Intermediate Hamiltonians for a charge screened by a Gaussian cloud

In the continuum in three dimensions, H = −½∇² + V(r) in atomic units, with V(r) = −erfc(0.1r)/r. Bound the lowest level E with ℓ = 0 and with ℓ = 1, by splitting off a solvable Coulomb Hamiltonian H₀ and projecting the rest on N functions. Errors, in brackets, are relative to the binding energy.

Bounds are rounded outwards (lower ones down, upper ones up), and the Sturmians' κ and Z in the safe direction. Errors come from the printed numbers.

Write H = H₀ + W with W > 0. By Cauchy–Schwarz, W ≥ Σ|i⟩(B⁻¹)ᵢⱼ⟨j| for any N functions, where Bᵢⱼ = ⟨i|1/W|j⟩. Bazley takes H₀'s lowest eigenstates, so the levels are bounded below by those of an N×N matrix, but capped at the first level of H₀ that is left out. Ritz's upper bound uses ⟨i|W|j⟩ in place of B⁻¹. Integrals and eigenvalues are enclosed in interval arithmetic, and errors are measured from the middle of a validated node count's interval. The tables give that matrix's lowest eigenvalue, the cap, and the resulting bounds.

For ℓ = 0, −0.388269995 < E < −0.388269993, and the next level is between −0.0265311 and −0.0265310. The base potential −1/r leaves W = 1/r − erfc(0.1r)/r. H₀'s levels begin −0.5, −1/8 and −1/18, and its first two reduced radial functions are r e^(−r) and (1 − r/2)r e^(−r/2). In the first, ⟨1/W⟩ ≈ 8.95110, whose inverse 0.1117181 replaces ⟨W⟩ ≈ 0.11173411. For N = 2, with normalized functions, B ≈ [[8.95109745, −0.0886585461], [−0.0886585461, 10.1178663]] and B⁻¹ ≈ [[0.11172784, 0.00097902341], [0.00097902341, 0.098843646]].
N | matrix's lowest | cap | lower | Ritz | lower, next level
1 | −0.3882819 | −1/8 | −0.388282 (0.0031%) | −0.3882658 (0.0011%) | −0.1250 (371%)
2 | −0.38827481 | −1/18 | −0.3882749 (0.0013%) | −0.3882688 (0.00031%) | −0.0556 (110%)
3 | −0.38827378 | −1/32 | −0.3882738 (0.00098%) | −0.38826920 (0.00020%) | −0.0313 (18%)
4 | −0.38827343 | −0.02 | −0.3882735 (0.00090%) | −0.38826931 (0.00018%) | −0.026548 (0.064%)
6 | −0.38827318 | −1/98 | −0.3882732 (0.00083%) | −0.38826939 (0.00016%) | −0.026547 (0.060%)

Bound Coulomb states are not complete, but the Sturmians Sₙ, which are r e^(−κr) times Laguerre polynomials orthonormal in the weight 1/r, are. With a base −Z/r, they make H₀ + ½κ² diagonal, with entries κ(n + 1) − Z for n = 0, 1, …. Projecting W on Sₙ/r then proves E ≥ −½κ² if that diagonal plus B⁻¹ is positive, and no omitted entry is negative. Any Z ≥ 1 keeps W positive, and Z is taken about as large as the omitted entries allow. The Ritz column uses its own κ, at which −½κ² is its result. For N = 1, κ = 0.88135 and Z = 1.76 give the entries −0.87865 and 0.0027, and B⁻¹ ≈ 0.8786521 lifts the first to 2.1×10⁻⁶. For N = 2, κ = 0.8812184 and Z = 2.6 give the entries −1.7187816, −0.8375632 and 0.0436552. Then B ≈ [[0.58062626054, 0.027657076909], [0.027657076909, 0.54637933088]], and the sum [[0.0076593677, −0.087390404], [−0.087390404, 0.99709069]] has determinant 1.5×10⁻⁹.
N | κ | Z | lower | Sturmian Ritz | time
1 | 0.88135 | 1.76 | −0.38839 (0.031%) | −0.3803 (2.1%) | 0.1 s
2 | 0.8812184 | 2.6 | −0.3882730 (0.00077%) | −0.38815 (0.031%) | 0.3 s
From below, two Sturmians beat the best result with six bound states.

For ℓ = 1, −0.02287970 < E < −0.02287969. With the base −1/r, H₀'s levels begin −1/8, −1/18 and −1/32, and its first two reduced radial functions are r²e^(−r/2) and (1 − r/6)r²e^(−r/3). In the first, ⟨1/W⟩ ≈ 9.75799, whose inverse 0.102480 replaces ⟨W⟩ ≈ 0.103124. For N = 2, with normalized functions, B ≈ [[9.7579940, −0.76042011], [−0.76042011, 14.095348]] and B⁻¹ ≈ [[0.10291273, 0.0055519673], [0.0055519673, 0.071244912]].
N | matrix's lowest | cap | lower | Ritz
1 | −0.022520 | −1/18 | −0.0556 (143%) | −0.0218 (4.7%)
2 | −0.02288633 | −1/32 | −0.0313 (37%) | −0.022846 (0.15%)
3 | −0.02288753 | −0.02 | −0.0228876 (0.035%) | −0.022860 (0.086%)
4 | −0.02288737 | −1/72 | −0.0228874 (0.034%) | −0.022865 (0.064%)
6 | −0.02288699 | −1/128 | −0.0228870 (0.032%) | −0.022868 (0.051%)
The cap sets the lower bound on E at N = 1 and 2.

With Sturmians, the entries are κ(n + 2) − Z. For N = 1, κ = 0.334 and Z = 1 give the entries −0.332 and 0.002, and B⁻¹ ≈ 0.464685 lifts the first to 0.13. For N = 2, κ = 0.25 and Z = 1 give the entries −0.5, −0.25 and 0. Then B ≈ [[1.714897, 0.6231172], [0.6231172, 1.819215]], and the sum [[0.166015, −0.228123], [−0.228123, 0.377824]] has determinant 0.011.
N | κ | Z | lower | Sturmian Ritz | time
1 | 0.334 | 1 | −0.0558 (144%) | none found | 80 ms
2 | 0.25 | 1 | −0.0313 (37%) | none found | 0.2 s
3 | 0.2208 | 1.1 | −0.0244 (6.6%) | none found | 0.4 s
4 | 0.2157 | 1.29 | −0.02327 (1.7%) | −0.0194 (15%) | 1.1 s
6 | 0.21401 | 1.71 | −0.022901 (0.093%) | −0.02257 (1.4%) | 1.4 s
From below, these Sturmians don't beat the best result with six bound states.